Rydberg blockade on a king's graph with vacancies (13 atoms), at detuning Δ = 0

13 atoms sit on a square grid of spacing 1 (dots are empty):
  1  2  3  4
  .  5  6  7
  8  .  9 10
 11  . 12 13
A radius of 1.6 blockades 26 pairs. No such pair may be doubly excited. In units of half the Rabi frequency, H = −Σ σˣᵢ − Δk on the allowed configurations, where k counts excited atoms and Δ = 0. Bound the lowest energy E₀.

Bounds, including those on Hψ/ψ, ⟨k⟩ and the cliques' levels, are rounded outwards (lower ones down, upper ones up). Widths come from the printed bounds.

Keeping the blockade only inside the cliques {1,2,5}, {3,4,6,7}, {8,11}, {9,10,12,13} enlarges the space, which can only lower the energy. Each clique is then a superatom whose drive grows as √size, with lowest level −√4 = −2, −√3 > −1.733 and −√2 > −1.415, so E₀ ≥ −2×2 − 1.733 − 1.415 = −7.148.

Off-diagonal elements are ≤ 0, so E₀ ≥ min Hψ/ψ for any ψ > 0 (Barta). The N(k) configurations with k excitations leave at most F(k) atoms free to be excited. Take ψ = 0.5ᵏ. Then Hψ/ψ (last column) is lowest for an excited set that leaves the most free:
k | N | such a set | its free atoms | F | −k/0.5 − 0.5F ≥
0 | 1 | {} | {1…13} | 13 | −6.5
1 | 13 | {11} | {1…7,9,10,12,13} | 11 | −7.5
2 | 52 | {1,8} | {3,4,6,7,9,10,12,13} | 8 | −8
3 | 80 | {1,3,8} | {9,10,12,13} | 4 | −8
4 | 41 | {1,3,8,9} | {} | 0 | −8
So this ψ gives E₀ ≥ −8.00. From above, ψ = 0.55ᵏ weights the rows by N×0.3025ᵏ ≈ 1, 3.93, 4.76, 2.21, 0.343. The unrounded weights give ⟨k⟩ ≥ 1.752, so E₀ ≤ −(2/0.55)⟨k⟩ ≤ −6.37.

Now let ψ be any function of k. Barta gives E₀ ≥ −7.79 if every ratio r(k) = ψ(k+1)/ψ(k) has F(k)r(k) ≤ 7.79 − k/r(k−1). Rounding each down:
  r(0) = 7.79/13 → 0.599
  r(1) = (7.79 − 1/0.599)/11 → 0.556
  r(2) = (7.79 − 2/0.556)/8 → 0.524
  r(3) = (7.79 − 3/0.524)/4 → 0.516
and finally 7.79 − 4/0.516 ≈ 0.038 ≥ 0. This is a tridiagonal eigenproblem with squared off-diagonals (k+1)F(k) = 13, 22, 24, 16. Rayleigh's upper bound replaces F(k) by its mean (k+1)N(k+1)/N(k), giving 13, 2²×52/13 ≈ 16.0, 3²×80/52 ≈ 13.8, 4²×41/80 ≈ 8.20.

Or each excited atom brings its own factor:
atoms | neighbours | factor | true occupation ≈
11 | 11: {8} | 0.71 | 0.28
1 | 1: {2,5} | 0.65 | 0.28
8 | 8: {5,11} | 0.71 | 0.20
4 | 4: {3,6,7} | 0.54 | 0.21
12, 13 | 12: {9,10,13} | 0.5 | 0.16
2 | 2: {1,3,5,6} | 0.54 | 0.12
3 | 3: {2,4,5,6,7} | 0.46 | 0.09
7 | 7: {3,4,6,9,10} | 0.54 | 0.10
10 | 10: {6,7,9,12,13} | 0.5 | 0.08
5 | 5: {1,2,3,6,8,9} | 0.54 | 0.05
9 | 9: {5,6,7,10,12,13} | 0.5 | 0.07
6 | 6: {2,3,4,5,7,9,10} | 0.46 | 0.05
Of the 187 configurations, none is worse than the first of these three:
  none excited, all free: −0.65 − 4×0.54 − 2×0.46 − 2×0.71 − 4×0.5 ≥ −7.150
  {12} excited, {1…8,11} free: −1/0.5 − 0.65 − 4×0.54 − 2×0.46 − 2×0.71 ≥ −7.150
  {11} excited, {1…7,9,10,12,13} free: −1/0.71 − 0.65 − 4×0.54 − 2×0.46 − 4×0.5 ≥ −7.139
So E₀ ≥ −7.150, against −8.00 with one factor.

Barta's and Rayleigh's bounds, each optimized separately, with parameters counted after symmetry and widths relative to the 6.5683 that driving provably gains:
  ψ(k), from the two tridiagonal eigenvalues (4 parameters): [−7.7855, −6.3881], 21%
  a factor per excited atom (12 parameters): [−7.1329, −6.5515], 8.9%
  × a function of k (15 parameters): [−6.9997, −6.5538], 6.8%
  × a factor per free atom (23 parameters): [−6.6514, −6.5676], 1.3%
  × pair factors at distance 2 in the blockade graph (41 parameters): [−6.6222, −6.5678], 0.83%
  eigenvector (all 187 configurations): [−6.5684, −6.5683]

Elsewhere ψ(k) gives [−2.90, −2.62] at Δ = −4, [−12.89, −11.20] at Δ = 2 and [−80.80, −80.40] at Δ = 20. For large Δ the ends approach −4Δ − 16/Δ and −4Δ − 8.20/Δ.